Casimir inequalities for a spin-½ Heisenberg strip with four sites, three triangles and one pendant spin per cell

Each cell n ∈ ℤ has spins aₙ, bₙ, cₙ and dₙ of length ½ (ħ = 1), and

H = Σₙ [−2 (aₙ·bₙ + aₙ·cₙ + dₙ·aₙ₊₁ + cₙ·dₙ) + aₙ·dₙ + cₙ·aₙ₊₁ + dₙ·cₙ₊₁].

Bound the ground-state energy per cell, e, in exact rationals by adding angular momenta.

Bounds and percentage ranges are rounded outwards (lower ends down, upper ends up), but a fraction's decimal after ≈ is rounded to the nearest. The gap and percentages come from the printed bounds.

Averaged over n, let x = ⟨aₙ·bₙ⟩, y = ⟨aₙ·cₙ + dₙ·aₙ₊₁⟩/2, z = ⟨aₙ·dₙ + cₙ·aₙ₊₁⟩/2, u = ⟨cₙ·dₙ⟩ and v = ⟨dₙ·cₙ₊₁⟩, so that e = −2x − 4y + 2z − 2u + v. A block here is two groups of spins, with one coupling inside each and one between them. The pairs in a group of total length A add up to [A(A + 1) − Σs(s + 1)]/2, and groups of lengths A ≥ B have a scalar product in [−B(A + 1), AB]. A block's lowest level, averaged over its images under the lattice's symmetries, is a linear inequality on the means, and a linear program combines these.

Single bonds give x ≤ 1/4, y ≤ 1/4, z ≥ −3/4, u ≤ 1/4 and v ≥ −3/4, so e ≥ −1/2 − 1 − 3/2 − 1/2 − 3/4 = −17/4 = −4.25.

Blocks of three spins:
- With c₁ + a₂ of length 0 or 1, −2 d₁·(c₁ + a₂) + c₁·a₂ is at least 0 − 3/4 = −3/4 or −1 + 1/4 = −3/4, so −2y + z − 2u ≥ −3/4 (the last optimum had −7/4).
- With d₁ + c₂ of length 0 or 1, −2 a₂·(d₁ + c₂) + d₁·c₂ is at least 0 − 3/4 = −3/4 or −1 + 1/4 = −3/4, so −4y + v ≥ −3/4 (was −7/4).
- a₂·(c₁ + d₂) ≥ −½×(1 + 1), so z ≥ −1/2 (was −3/4).
- c₂·(d₁ + a₃) ≥ −½×(1 + 1), so z + v ≥ −1 (was −3/2).
Then e = −2x + (−2y + z − 2u) + (1/2)(−4y + v) + (1/2)z + (1/2)(z + v) ≥ −1/2 − 3/4 − 3/8 − 1/4 − 1/2 = −19/8 = −2.375. An optimal point is x = 1/4, y = 1/16, z = −1/2, u = 1/16, v = −1/2. Such blocks of four, five or six gain nothing in x, y, z, u and v alone.

Bring in the uncoupled p = ⟨aₙ·aₙ₊₁⟩, q = ⟨cₙ·cₙ₊₁ + dₙ·dₙ₊₁⟩/2, r = ⟨aₙ·cₙ₊₁ + dₙ·aₙ₊₂⟩/2 and t = ⟨aₙ·dₙ₊₁ + cₙ·aₙ₊₂⟩/2, which must cancel in the end:
- With d₁ + c₂ + a₃ and c₁ + a₂ of lengths (½, 0), (½, 1), (3/2, 0) or (3/2, 1), −6 (c₁ + a₂)·(d₁ + c₂ + a₃) + 4 (d₁·c₂ + d₁·a₃ + c₂·a₃) + 3 c₁·a₂ is at least 0 − 3 − 9/4 = −21/4, −3 − 3 + 3/4 = −21/4, 0 + 3 − 9/4 = 3/4 or −9 + 3 + 3/4 = −21/4, so −12y + 7z − 6u + 4v − 6p − 6q + 4r − 6t ≥ −21/4.
- With c₁ + a₂ + a₃ of length ½ or 3/2, −3 d₁·(c₁ + a₂ + a₃) + c₁·a₂ + c₁·a₃ + a₂·a₃ is at least −3/4 − 3/4 = −3/2 or −9/4 + 3/4 = −3/2, so −3y + z − 3u + p − 3r + t ≥ −3/2.
- With d₁ + d₂ of length 0 or 1, −2 a₃·(d₁ + d₂) + d₁·d₂ is at least 0 − 3/4 = −3/4 or −1 + 1/4 = −3/4, so −2y + q − 2r ≥ −3/4.
- (d₁ + c₂ + a₃)² ≥ 3/4 (spin ½ or more) puts its three pairs' sum at or above (3/4 − 3×3/4)/2, so z + v + r ≥ −3/4.
Then e = −2x + (13/17)(−2y + z − 2u) + (1/51)(−12y + 7z − 6u + 4v − 6p − 6q + 4r − 6t) + (2/17)(−3y + z − 3u + p − 3r + t) + (7/17)(−4y + v) + (2/17)(−2y + q − 2r) + (8/17)z + (26/51)(z + v + r) ≥ −1/2 − 39/68 − 7/68 − 3/17 − 21/68 − 3/34 − 4/17 − 13/34 = −161/68 ≈ −2.3676. An optimal point is x = 1/4, y = 9/136, z = −1/2, u = 1/17, v = −33/68, p = −3/34, q = −5/34, r = 4/17, t = 23/136.

All two-group blocks of up to six among seven consecutive spins (ordered a₁, b₁, c₁, d₁, a₂, …), with 16 unknowns, give e ≥ −2.3578 from 10 inequalities, a separate certificate that is not printed. The uncoupled p, q, r and t were picked with hindsight, by trying subsets of the means in this program's certificate.

From above, take products of blocks in which two groups at full length are coupled to their least total spin. The projection theorem gives the moments, and a bond between blocks has their product. Periods of 1 and 2 cells were searched.
- Single spins, repeated every cell: point a₁, b₁, c₁, d₁ up. Then x = 1/4, y = 1/4, z = 1/4, u = 1/4 and v = 1/4, so e ≤ −5/4 = −1.25.
- Pairs, repeated every two cells: couple d₁ with c₂ to a singlet, so that ⟨d₁·c₂⟩ = −3/4; point a₁, b₁, c₁, d₂ up and a₂, b₂ down. Then x = 1/4, y = (2×0 + 2×1/4)/4 = 1/8, z = (−2×1/4 + 2×0)/4 = −1/8, u = 0 and v = (−3/4 + 1/4)/2 = −1/4, so e ≤ −3/2 = −1.5.
- Up to four spins, repeated every two cells: couple a₁ + b₁ + c₂ (spin 3/2) with d₁ to total spin 1, pointing up, so that, for example, ⟨a₁·d₁⟩ = −5/12, ⟨aᶻ₁⟩ = 5/12 and ⟨dᶻ₁⟩ = −1/4; likewise d₂ + a₄ + b₄ with c₃, pointing up. Then x = 1/4, y = (−2×5/48 + 2×25/144)/4 = 5/144, z = (−2×5/12 + 2×25/144)/4 = −35/288, u = (1/16 + 25/144)/2 = 17/144 and v = −5/12, so e ≤ −221/144 ≈ −1.5347.

Numerically, locally translation-invariant density matrices on 11 spins certify e ≥ −1.962 (0.8 s for the best cluster tried), and a matrix-product state of bond dimension 32 certifies e ≤ −1.916 (3 s). The gap between the rational bounds −2.3578 (from all two-group blocks) and −221/144 is 0.823, about 43% of |e| ≈ 1.916. By the numerical bounds, the rational lower bound's own error is 48 to 54% of that gap.

The matrix-product state has x = 0.2429, y = 0.0606, z = −0.3549, u = 0.0594, v = −0.3596, p = −0.1593, q = −0.1569, r = 0.1038 and t = 0.1313 (uncertified). Its excess over −161/68 is the sum of each inequality's slack times its multiplier:

inequality | slack | multiplier | product
x ≤ 1/4 | 0.0071 | 2 | 0.0142
−2y + z − 2u ≥ −3/4 | 0.1551 | 13/17 | 0.1186
−12y + 7z − 6u + 4v − 6p − 6q + 4r − 6t ≥ −21/4 | 1.7683 | 1/51 | 0.0347
−3y + z − 3u + p − 3r + t ≥ −3/2 | 0.4457 | 2/17 | 0.0524
−4y + v ≥ −3/4 | 0.1480 | 7/17 | 0.0609
−2y + q − 2r ≥ −3/4 | 0.2643 | 2/17 | 0.0311
z ≥ −1/2 | 0.1451 | 8/17 | 0.0683
z + v + r ≥ −3/4 | 0.1393 | 26/51 | 0.0710

These products, from the rounded means, add up to 0.4512.

With coupling J on the z and v bonds, e = −2x − 4y + 2Jz − 2u + Jv. Leaving out the uncoupled pairs, the inequalities above give:

J | optimal x, y, z, u, v | e ≥
0 to 1/2 | 1/4, 1/4, 1/4, 1/4, 1/4 | −2 + (3/4)J
1/2 to 8 | 1/4, 1/16, −1/2, 1/16, −1/2 | −7/8 − (3/2)J

The trial state that gave −5/4 now has energy −2 + (3/4)J, so it is a ground state for 0 ≤ J ≤ 1/2.